Extended Bose–Hubbard model on the fishbone chain at filling 1/2

Each site of the infinite fishbone chain (a backbone of A sites, each with two B sites hanging from it) holds any number of bosons, n = b†b. An A site (1/3 of all) has 2 backbone bonds and 2 side bonds, and a B site has 1 side bond.
H = −Σ_backbone K_ij − ½ Σ_side K_ij + 3 Σ_backbone n_i n_j + (3/2) Σ_side n_i n_j + Σ u_i, with K_ij = b_i†b_j + h.c. and u = (3/2)n(n − 1).
Bound e, the lowest energy per site at mean density ⟨n⟩ = 1/2.

Bounds and percentage ranges are rounded outwards (lower ends down, upper ends up). Gaps and other percentages come from the printed numbers.

Anderson's bound writes H as a sum of overlapping cluster Hamiltonians h, each at least its lowest level. Single bonds need no chemical potential here. Each h conserves N = Σ n, so small N can be diagonalized (levels at or near the minimum are rounded down, to certified floors). For the tail of large N, h is bounded by a sum of one-site floors, since ±K_ij ≤ n_i + n_j, and n_i n_j ≥ 0.
A backbone bond has h = −K₁₂ + 3n₁n₂ + (1/3)(u₁ + u₂). On |1, 1⟩, |2, 0⟩ (symmetrized) it is [3, −2; −2, 1]. For N = 0…4 the lowest levels are 0, −1.0001, −0.236, 2, 5.255. For whole n the floor is 0.5n² − 1.5n ≥ n − 3 on each end, so h ≥ N − 6, which is at least −1 from N = 5 on.
A side bond, from A to B, has h = −½K₁₂ + (3/2)n₁n₂ + (1/6)u₁ + u₂. On |0, 2⟩, |1, 1⟩, |2, 0⟩ it is [3, −½√2, 0; −½√2, 3/2, −½√2; 0, −½√2, 1/2]. For N = 0…3 the lowest levels are 0, −0.5001, 0.095, 1.15. For whole n the floor is 0.25n² − 0.75n ≥ 0.6n − 1.8 on A and 1.5n² − 2n ≥ 0.6n − 1.1 on B, so h ≥ 0.6N − 2.9, which is at least −0.5 from N = 4 on.
So e ≥ 1/3 × (−1.0001) + 2/3 × (−0.5001) ≥ −0.667.

For the star of bonds around an A site, let h be 0.91u − 0.22n at the centre, plus the mean of 0.09u − 0.2n − K + 3n n_centre over its 2 backbone neighbours, plus the mean of 2u − 0.84n − K + 3n n_centre over its 2 side neighbours. For N = 0…5 the lowest levels are 0, −1.253, −1.4621, −1.459, −1.443, −1.396, and none is below −1.302 from there to N = 26. For whole n the floor is 1.365n² − 3.585n ≥ 0.9n − 3.51 on the centre, 0.0675n² − 0.6675n ≥ 0.9n − 9.09 on each of 2 tips and 1.5n² − 2.42n ≥ 0.9n − 1.82 on each of 2 tips, so h ≥ 0.9N − 25.33, which is at least −1.03 from N = 27 on. The stars add up to H with u replaced by u − 0.42n, so e ≥ 0.21 + 1/3 × (−1.4621) ≥ −0.278.

Trial states bound e from above. The best Gutzwiller product of one-site states that was found has probabilities P(0), P(1), … ≈ 0.797, 0.192, 0.011, <0.001, … with |⟨b⟩| = 0.46 on A, and 0.364, 0.629, 0.007, <0.001, … with |⟨b⟩| = 0.57 on B. From its unrounded amplitudes, on-site energy 0.0251, neighbours' interaction 0.1829 and hopping −0.3138 give e ≤ −0.105. Products of clusters of 2 and 1 sites, holding 1/2 of the backbone bonds, give −0.117. Matrix-product states of bond dimension 2, 4, 8 and 12 give −0.215, −0.225, −0.227 and −0.227.

In the table, a cluster's bonds first have equal weights within a class, each with its share of its ends. Then each u, n, K_ij and n_i n_j gets its own weight. The chemical potential is optimized for every entry. Sectors up to the listed N are certified one by one, on symmetric states, which hold the lowest level by Perron–Frobenius. An asterisk means that the tail's floor is reached, so a higher N could do better. Gaps from the reweighted bounds to −0.227 are relative to T = 0.413, the size of the hopping energy in the matrix-product state.
clusters | sites | N ≤ | states in the largest sector | e ≥ (equal) | e ≥ (reweighted) | gap | seconds
bonds | 2, 2 | 24 | 25 | −0.667 | −0.667 | 107% | 0.3
stars | 5 | 26 | 7840 | −0.291 | −0.278* | 12% | 6
sections 2 sites long | 6 | 15 | 2508 | −0.302 | −0.302 | 18% | 0.7

For the stars, leaving the weights of n or of u unoptimized gives −0.279 or −0.283. With all weights free, also making equivalent sites agree on every P(n) up to n = 4 gives −0.277. Thus −0.277 ≤ e ≤ −0.227, and the Gutzwiller bound is too high by 29% to 42% of T.

With the hopping scaled by s, using reweighted sections 2 sites long:
s | e ≥ | Gutzwiller e ≤ | its largest |⟨b⟩|
1/4 | −0.040 | −0.002 | 0.49
1/2 | −0.100 | −0.013 | 0.50
3/4 | −0.186 | −0.043 | 0.52
5/4 | −0.446 | −0.199 | 0.61
3/2 | −0.610 | −0.319 | 0.63
2 | −0.986 | −0.620 | 0.74
As e is concave in s, the true hopping energy at s = 1 is at least (−0.986 + 0.227)/1 = −0.759 and at most (−0.227 + 0.1)/0.5 = −0.254.